Anisotropic Rabi model: fifth level of a sector

A doublet (σz = ±1, σ₊ = σ₋† = |↑⟩⟨↓|) couples to an untruncated oscillator a. In units of a's quantum,
H = a†a + 0.1σz + 0.6(aσ₊ + a†σ₋) + (a†σ₊ + aσ₋).
Enclose the fifth-lowest eigenvalue E among the states that H connects to |0,↓⟩ (no quanta).

Bounds are rounded outwards (lower ones down, upper ones up). Gaps come from the printed numbers.

aσ₊ annihilates |0,↓⟩, and a†σ₊ and a†σ₋ alternately generate |0,↓⟩, |1,↑⟩, |2,↓⟩, |3,↑⟩, |4,↓⟩, …. In this chain d(n) = ⟨n|H|n⟩ and β(n) = ⟨n−1|H|n⟩², counting sites from 0.
|2j,↓⟩: d(2j) = 2j − 0.1, β(2j) = 0.36(2j).
|2j+1,↑⟩: d(2j+1) = (2j+1) + 0.1 = 2j + 1.1, β(2j+1) = 2j+1.
Thus d = −0.1, 1.1, 1.9, 3.1, 3.9, 5.1, 5.9, 7.1, … and β = 0, 1, 0.72, 3, 1.44, 5, 2.16, 7, ….

For any weight q > 0, a link can lower the energy by at most qψ(n)² + (β/q)ψ(n−1)², by a completed square. So H ≥ diag R, with R(n) = d(n) − q(n) − β(n+1)/q(n+1) and q(0) = 0. For the tail, q(2j) = 0.3(2j) and q(2j+1) = 0.5(2j+1) give
R(2j) = 2j − 0.1 − 0.3(2j) − 2 = 1.4j − 2.1,
R(2j+1) = 2j + 1.1 − 0.5(2j+1) − 1.2 = j − 0.6.
Beyond site 12, R(n) ≥ R(13) = 5.4 ≥ x = 3.335, so there the pivots of H − x, eliminated inwards by p(n) = d(n) − x − β(n+1)/p(n+1), are at least q(n). From q(13) = 6.5, rounding down:
p(12): 8.565 − 13/6.5 → 6.565
p(11): 7.765 − 4.32/6.565 → 7.106
p(10): 6.565 − 11/7.106 → 5.017
p(9): 5.765 − 3.6/5.017 → 5.047
p(8): 4.565 − 9/5.047 → 2.781
p(7): 3.765 − 2.88/2.781 → 2.729
p(6): 2.565 − 7/2.729 → −0.001
p(5): 1.765 + 2.16/0.001 → 2161.765
p(4): 0.565 − 5/2161.765 → 0.562
p(3): −0.235 − 1.44/0.562 → −2.798
p(2): −1.435 + 3/2.798 → −0.363
p(1): −2.235 + 0.72/0.363 → −0.252
p(0): −3.435 + 1/0.252 → 0.533
With four negative pivots, Sylvester's law of inertia allows at most four levels below x, so E ≥ 3.335.

Cutting the chain after site 12 can only raise each level (Ritz). At x = 3.338, rounding up:
p(12): 8.562 → 8.562
p(11): 7.762 − 4.32/8.562 → 7.258
p(10): 6.562 − 11/7.258 → 5.047
p(9): 5.762 − 3.6/5.047 → 5.049
p(8): 4.562 − 9/5.049 → 2.78
p(7): 3.762 − 2.88/2.78 → 2.727
p(6): 2.562 − 7/2.727 → −0.004
p(5): 1.762 + 2.16/0.004 → 541.762
p(4): 0.562 − 5/541.762 → 0.553
p(3): −0.238 − 1.44/0.553 → −2.841
p(2): −1.438 + 3/2.841 → −0.382
p(1): −2.238 + 0.72/0.382 → −0.353
p(0): −3.438 + 1/0.353 → −0.605
Five are negative, so E < 3.338.

Likewise, with more digits and enough sites to converge, for levels 1 to 6:
level | uncoupled | lower | upper
1 | −0.1 | −0.7759 | −0.7758
2 | 1.1 | 0.3107 | 0.3108
3 | 1.9 | 1.5338 | 1.5339
4 | 3.1 | 2.1220 | 2.1221
5 | 3.9 | 3.3362 | 3.3363
6 | 5.1 | 4.4911 | 4.4912
Levels 3 and 4 stay at least 0.588 apart.

Levels 4 to 6 have the mean spacing D ≈ 1.18. Each row is a separate certificate, whose pivots keep more digits than the worked ones.
last site kept | lower (pivots) | upper (chain cut there) | gap/D | time
4 | 1.40 (tail) | 5.19 | 3.2 | 3 ms
6 | 2.40 (tail) | 4.32 | 1.6 | 4 ms
8 | 3.31 | 3.47 | 0.14 | 3 ms
10 | 3.3334 | 3.3424 | 0.0076 | 5 ms
13 | 3.336250 | 3.336269 | 1.6e-5 | 4 ms
16 | 3.3362609427 | 3.3362609519 | 7.8e-9 | 6 ms
(tail): set by the least R further out.

The uncertified eigenvector's largest weights are 31% on |6,↓⟩, 29% on |7,↑⟩ and 13% on |4,↓⟩, with ⟨a†a⟩ ≈ 5.91 and ⟨σz⟩ ≈ −0.259.